Classical Heisenberg spins on the lattice of A15 chains, with J₁ and J₂

The infinite lattice of A15 chains has sites (0,2,−1), (2,−1,0), (2,1,0), (0,2,1), (−1,0,2), (1,0,2), repeated with periods (4,0,0), (0,4,0) and (0,0,4), with metric R² = x² + y² + z². Each site has a classical unit vector S in three dimensions, and H = Σ J Sᵢ·Sⱼ, counting each pair once, with couplings labelled by symmetry class.

class | R² | example | pairs per site
1 | 4 | (2,−1,0) to (2,1,0) | 1
2 | 6 | (2,1,0) to (0,2,1) | 4

Bound the ground-state energy per site, E₀, for (J₁, J₂) = (−5, 1), (10, −3), (3, 2) and (20, 9).

The Luttinger–Tisza method relaxes |S| = 1 on every site to ⟨|S|²⟩ = 1 on average. The energy is then a quadratic form in Fourier modes, so E₀ ≥ min λ(k), where λ is the lowest eigenvalue of Λ = ½ Σ J e^(ik·r), summed over the separations r from one sublattice to another. Here k·r = ux + vy + wz, and the sublattices are those of (0,2,1), (1,0,2), (2,1,0), (0,2,−1), (2,−1,0) and (−1,0,2). The nonzero upper entries are
Λ₁₂ = (1/2)J₂(e^(i(u+2v+w)) + e^(i(u−2v+w)))
Λ₁₃ = (1/2)J₂(e^(i(2u−v−w)) + e^(i(−2u−v−w)))
Λ₁₄ = J₁ cos 2w
Λ₁₅ = Λ₃₄ = (1/2)J₂(e^(i(2u+v−w)) + e^(i(−2u+v−w)))
Λ₁₆ = Λ₂₄ = (1/2)J₂(e^(i(−u+2v+w)) + e^(i(−u−2v+w)))
Λ₂₃ = Λ₅₆ = (1/2)J₂(e^(i(u+v+2w)) + e^(i(u+v−2w)))
Λ₂₅ = Λ₃₆ = (1/2)J₂(e^(i(u−v+2w)) + e^(i(u−v−2w)))
Λ₂₆ = J₁ cos 2u
Λ₃₅ = J₁ cos 2v
Λ₄₅ = (1/2)J₂(e^(i(2u+v+w)) + e^(i(−2u+v+w)))
Λ₄₆ = (1/2)J₂(e^(i(−u+2v−w)) + e^(i(−u−2v−w)))

Symmetric points of the zone, with some exact eigenvalues, are:
k₁ = (0°, 0°, 0°): J₁ − 2J₂ (×2), −J₁ (×3), J₁ + 4J₂
k₂ = (45°, 0°, 0°): −J₁ (×2), and four more
k₃ = (45°, 45°, 0°): −2J₂, −J₁, 0 (×2), J₁, 2J₂
k₄ = (45°, 45°, 45°): 0 (×6)

For (−5, 1), in terms of each class's mean C = ⟨Sᵢ·Sⱼ⟩, the energy per site is E = −5C₁ + 4C₂ ≥ −9. A squared sum of the spins a, b, c, … of a cluster is never negative, and averaging it over the cluster's symmetry images constrains these means. Brackets give the classes of its pairs.
On the equilateral triangle a (2,1,0), b (0,2,1), c (1,0,2) [all pairs in class 2], ⟨|a + b + c|²⟩ = 3 + 6C₂, so L₁ = 1 + 2C₂ ≥ 0. So E + 7 = 2L₁ + 5(1 − C₁) ≥ 0.
In floating point, λ = −7, −5.7016, −5, 0 at the symmetric points. The least found is −7, at k₁.
Coplanar spins at azimuth k·r + φ on the site at r (one φ for each sublattice), with k = (0°, 0°, 0°), φ = (0°, −120°, 120°, 0°, 120°, −120°), all at polar angle 90° (as whenever none is given), have C = (1, −1/2) and E = −7. So E₀ = −7. Relative to the size of the upper bound, the gaps were 29% (bonds) and 0 (squares). The lower bound used only ⟨|S|²⟩ = 1, so it holds for every mode. The uniform mode has eigenvalue −1, so at magnetization M, E ≥ −7 + 6M², and a field h ≥ 12, which adds −hM, saturates the spins.

For (10, −3), E = 10C₁ − 12C₂ ≥ −22.
On the tetrahedron a (2,−1,0), b (2,1,0), c (1,0,2), d (3,0,2) [ab, cd in class 1; ac, ad, bc, bd in 2], ⟨|c + d − a − b|²⟩ = 4 + 4C₁ − 8C₂, so L₂ = 1 + C₁ − 2C₂ ≥ 0. So E + 10 = 6L₂ + 4(1 + C₁) ≥ 0.
Here λ = −10, −10, −10, 0 at the symmetric points. The least found is −10, at k₁, k₂ and k₃.
Collinear spins with k = (0°, 0°, 0°), φ = (0°, 0°, 0°, 180°, 180°, 180°) have C = (−1, 0) and E = −10. So E₀ = −10. The gaps were 120% (bonds) and 0 (squares).

For (3, 2), E = 3C₁ + 8C₂ ≥ −11.
On the sites of L₂, ⟨|a + b + c + d|²⟩ = 4 + 4C₁ + 8C₂, so L₃ = 1 + C₁ + 2C₂ ≥ 0. So E + 4 = L₁ + 3L₃ ≥ 0.
Here λ = −3, −3, −4, 0 at the symmetric points. The least found is −4, at k₃.
Coplanar spins with k = (45°, 45°, 0°), φ = (0°, 0°, 90°, 180°, 180°, −90°) have C = (−1/3, −1/3) and E = −11/3. Noncoplanar spins, optimized in the 24-site cell with periods (4,4,4), (4,−4,4), (−4,4,4) (directions not listed), have C = (0, −1/2) and E = −4. So E₀ = −4. The gaps were 175% (bonds) and 0 (squares).

For (20, 9), E = 20C₁ + 36C₂ ≥ −56. Better, E + 20 = 18L₃ + 2(1 + C₁) ≥ 0.
Here λ = −20, −20, −20, 0 at the symmetric points. The least found is −20, at k₁, k₂ and k₃.
Collinear spins with k = (0°, 0°, 0°), φ = (0°, 0°, 0°, 180°, 180°, 180°) have C = (−1, 0) and E = −20. So E₀ = −20. The gaps were 180% (bonds) and 0 (squares).